Energy bounds for the spin-½ XXZ chain with copper-mean bonds

An infinite chain has spins Sₙ of length ½ (ħ = 1). A bond of type A adds SˣₙSˣₙ₊₁ + SʸₙSʸₙ₊₁ + 0.5 SᶻₙSᶻₙ₊₁ to H, and one of type B adds 0.5 (SˣₙSˣₙ₊₁ + SʸₙSʸₙ₊₁) + 0.25 SᶻₙSᶻₙ₊₁. The letters are those of the infinite word that A → ABB, B → A generates. Bound the ground-state energy per site, e.

Bounds are rounded outwards (lower ones down, upper ones up). Gaps come from the printed bounds.

The word begins ABBAAABBABBABBAAABBAAABB. The letter counts transform by [[1, 1], [2, 0]], with leading eigenvalue 2, so A and B have frequencies 1/2 and 1/2. Counting longer words in the substituted ones gives theirs likewise. Share each term equally among the windows of three spins that hold it. H is the sum of the windows' operators, so e is at least the mean of their lowest levels.

bonds | frequency | operator | lowest level
AA | 1/4 | 0.5 (Sˣ₁Sˣ₂ + Sʸ₁Sʸ₂) + 0.25 Sᶻ₁Sᶻ₂ + 0.5 (Sˣ₂Sˣ₃ + Sʸ₂Sʸ₃) + 0.25 Sᶻ₂Sᶻ₃ | −(1 + √33)/16 ≈ −0.4215
AB | 1/4 | 0.5 (Sˣ₁Sˣ₂ + Sʸ₁Sʸ₂) + 0.25 Sᶻ₁Sᶻ₂ + 0.25 (Sˣ₂Sˣ₃ + Sʸ₂Sʸ₃) + 0.125 Sᶻ₂Sᶻ₃ | −0.3390
BA | 1/4 | 0.25 (Sˣ₁Sˣ₂ + Sʸ₁Sʸ₂) + 0.125 Sᶻ₁Sᶻ₂ + 0.5 (Sˣ₂Sˣ₃ + Sʸ₂Sʸ₃) + 0.25 Sᶻ₂Sᶻ₃ | −0.3390
BB | 1/4 | 0.25 (Sˣ₁Sˣ₂ + Sʸ₁Sʸ₂) + 0.125 Sᶻ₁Sᶻ₂ + 0.25 (Sˣ₂Sˣ₃ + Sʸ₂Sʸ₃) + 0.125 Sᶻ₂Sᶻ₃ | −(1 + √33)/32 ≈ −0.2108

So e ≥ −0.3276.

On four spins equal shares give −0.3438. Shares may depend on the word, if they still add up along the chain. These optimized and rounded ones do better:

bonds | frequency | operator | lowest level
AAA | 1/8 | 0.25 (Sˣ₁Sˣ₂ + Sʸ₁Sʸ₂) + 0.1 Sᶻ₁Sᶻ₂ + 0.5 (Sˣ₂Sˣ₃ + Sʸ₂Sʸ₃) + 0.3 Sᶻ₂Sᶻ₃ + 0.25 (Sˣ₃Sˣ₄ + Sʸ₃Sʸ₄) + 0.1 Sᶻ₃Sᶻ₄ | −0.4221
AAB | 1/8 | 0.25 (Sˣ₁Sˣ₂ + Sʸ₁Sʸ₂) + 0.1 Sᶻ₁Sᶻ₂ + 0.5 (Sˣ₂Sˣ₃ + Sʸ₂Sʸ₃) + 0.3 Sᶻ₂Sᶻ₃ + 0.3 (Sˣ₃Sˣ₄ + Sʸ₃Sʸ₄) + 0.15 Sᶻ₃Sᶻ₄ | −0.4464
ABB | 1/4 | 0.25 (Sˣ₁Sˣ₂ + Sʸ₁Sʸ₂) + 0.1 Sᶻ₁Sᶻ₂ + 0.2 (Sˣ₂Sˣ₃ + Sʸ₂Sʸ₃) + 0.1 Sᶻ₂Sᶻ₃ | −(1 + √42)/40 ≈ −0.1870
BAA | 1/8 | 0.3 (Sˣ₁Sˣ₂ + Sʸ₁Sʸ₂) + 0.15 Sᶻ₁Sᶻ₂ + 0.5 (Sˣ₂Sˣ₃ + Sʸ₂Sʸ₃) + 0.3 Sᶻ₂Sᶻ₃ + 0.25 (Sˣ₃Sˣ₄ + Sʸ₃Sʸ₄) + 0.1 Sᶻ₃Sᶻ₄ | −0.4464
BAB | 1/8 | 0.3 (Sˣ₁Sˣ₂ + Sʸ₁Sʸ₂) + 0.15 Sᶻ₁Sᶻ₂ + 0.5 (Sˣ₂Sˣ₃ + Sʸ₂Sʸ₃) + 0.3 Sᶻ₂Sᶻ₃ + 0.3 (Sˣ₃Sˣ₄ + Sʸ₃Sʸ₄) + 0.15 Sᶻ₃Sᶻ₄ | −(3 + √253)/40 ≈ −0.4726
BBA | 1/4 | 0.2 (Sˣ₂Sˣ₃ + Sʸ₂Sʸ₃) + 0.1 Sᶻ₂Sᶻ₃ + 0.25 (Sˣ₃Sˣ₄ + Sʸ₃Sʸ₄) + 0.1 Sᶻ₃Sᶻ₄ | −(1 + √42)/40 ≈ −0.1870

So e ≥ −0.3170.

From above, cut the chain into blocks in symmetrized ground states, so that cut bonds average to zero. For example, open blocks have ground energies −0.625 for A, −0.313 for B, −1.356 for AAA, −1.082 for AAB, −0.972 for ABB and −0.843 for BAB. Optimized cuts give e ≤ −0.234 for blocks of up to 2 spins, −0.265 for 4, −0.278 for 6, −0.280 for 8, −0.281 for 10, −0.283 for 12 and −0.283 for 14. With up to six, the main blocks are BAAAB (38% of the spins), AAA (25%) and ABBAB (19%). After 10 substitutions A and B become blocks of 1365 and 683 spins that tile the chain with the frequencies of A and B. On them, matrix-product states of bond dimension 16 have energies of at most −394.16 and −197.10, so the mean energy over the mean length gives e ≤ −0.2887.

In the optimized lower bounds below, each window may pass to the next any operator on their common spins, which can beat the shares printed above. A gap is the distance to −0.2887, as a fraction of |e| ≈ 0.2887.

spins | words | equal shares | gap | optimized | gap | time
3 | 4 | −0.3276 | 13% | −0.3276 | 13% | 0.1 s
4 | 6 | −0.3438 | 19% | −0.317 | 9.8% | 0.5 s
5 | 7 | −0.315 | 9.1% | −0.300 | 3.9% | 0.9 s
6 | 8 | −0.321 | 11% | −0.300 | 3.9% | 2 s
7 | 10 | −0.309 | 7.0% | −0.2948 | 2.1% | 16 s

Hence −0.2948 ≤ e ≤ −0.2887. The lower bound comes from the optimized windows of seven spins in this table, by a separate certificate that is not printed.